Sums of squares for the XY chain in a transverse field

Each site n ∈ ℤ has a spin ½, with Pauli matrices Xₙ, Yₙ, Zₙ, and

H = Σₙ [−XₙXₙ₊₁ − 0.75 (YₙYₙ₊₁ + Zₙ)].

Bound the ground-state energy per site, e, by writing H as a constant plus squares.

Bounds are rounded outwards (lower ones down, upper ones up). Gaps come from the printed numbers.

Term by term, e ≥ −2.5. Anticommuting terms do better: (−X₁X₂ − 0.75Y₂Y₃ − 0.75Z₂)² = 2.125, so e ≥ −√2.125 ≥ −1.458.

A square A†A has a nonnegative mean, and a Pauli string's lies in [−1, 1]. Write ≃ for equality once summed over translates.
A = 12 − 5Z₂ − 10X₁X₂ − 4iY₁X₂ − 5Y₂Y₃ − 4Y₂Z₃Y₄ has A†A = 326 − 80Z₁ − 120Z₂ − 240X₁X₂ − 40Y₁Y₂ − 120Y₂Y₃ + 40Y₁Z₂Y₃ − 96Y₂Z₃Y₄ + 32Y₁Z₂Z₃Y₄ ≃ 326 − 200Z₁ − 240X₁X₂ − 160Y₁Y₂ − 56Y₁Z₂Y₃ + 32Y₁Z₂Z₃Y₄.
B = 10 − 3Z₂ − 3Z₃ − 3Y₁Y₂ − 9X₂X₃ − Y₂Y₃ − iX₃Y₄ + Y₁Z₂Y₃ + 3iX₂Z₃Y₄ has B†B = 220 − 60Z₂ − 60Z₃ − 60Y₁Y₂ − 180X₂X₃ − 20Y₂Y₃ − 60Y₃Y₄ + 20Y₁Z₂Y₃ + 20Y₂Z₃Y₄ − 20Y₁Z₂Z₃Y₄ ≃ 220 − 120Z₁ − 180X₁X₂ − 140Y₁Y₂ + 40Y₁Z₂Y₃ − 20Y₁Z₂Z₃Y₄.
The summand of H is then ≃ 0.00203 A†A + 0.00285 B†B − 1.28878 − 0.002 Z₁ + 0.0002 X₁X₂ − 0.0262 Y₁Y₂ − 0.00032 Y₁Z₂Y₃ − 0.00796 Y₁Z₂Z₃Y₄, so e ≥ −1.32546, after subtracting the sizes of the leftover strings.

Matrix-product states of bond dimension χ give e ≤ −1.244 (χ = 2) and −1.248 (χ = 4 to 32). From its unrounded means, the best has ⟨A†A⟩ = 20.5 and ⟨B†B⟩ = 3.0. With their weights these contribute 0.042 + 0.009 = 0.051 to its excess of about 0.077 over −1.32546, and the leftover strings the rest. The best product state found has −1.141, which puts the correlation energy at about 0.107. Gaps to −1.248 below are fractions of that.

A semidefinite program finds the best squares built from all strings, of limited length, in a window of sites, with leftover terms of H bounded by their size:

most factors | most sites spanned | window | strings | e ≥ | gap | time
1 | 1 | 4 | 13 | −1.75001 | 469% | 0.01 s
1 | 1 | 12 | 37 | −1.75001 | 469% | 0.02 s
2 | 2 | 4 | 40 | −1.301 | 50% | 0.02 s
2 | 2 | 10 | 112 | −1.281 | 31% | 0.1 s
2 | 3 | 6 | 100 | −1.283 | 33% | 0.07 s
3 | 3 | 4 | 112 | −1.301 | 50% | 0.05 s
3 | 3 | 6 | 208 | −1.279 | 29% | 0.6 s
2 | 3 | 10 | 184 | −1.266 | 17% | 0.4 s
3 | 3 | 8 | 304 | −1.264 | 15% | 3 s
3 | 4 | 6 | 397 | −1.279 | 29% | 4 s

So −1.264 ≤ e ≤ −1.248. The lower bound comes from the row (3, 3, 8), by a separate certificate that is not printed. The row (2, 3, 10) falls from −1.266 to −1.272 when the squares may not use Zₙ anywhere, −1.270 without YₙXₙ₊₁, −1.270 without XₙYₙ₊₁, −1.267 without YₙYₙ₊₁, −1.267 without Yₙ, −1.267 without ZₙZₙ₊₁, −1.267 without Xₙ and −1.267 without XₙXₙ₊₁. Other strings, which it uses no more than these, were not tested.

uncertified mean | best row's optimum | trial state
XₙXₙ₊₁ | 0.744 | 0.769
YₙYₙ₊₁ | 0.434 | 0.363
Zₙ | 0.259 | 0.276
YₙZₙ₊₁Yₙ₊₂ | 0.183 | 0.126
YₙZₙ₊₁Zₙ₊₂Yₙ₊₃ | −0.075 | −0.016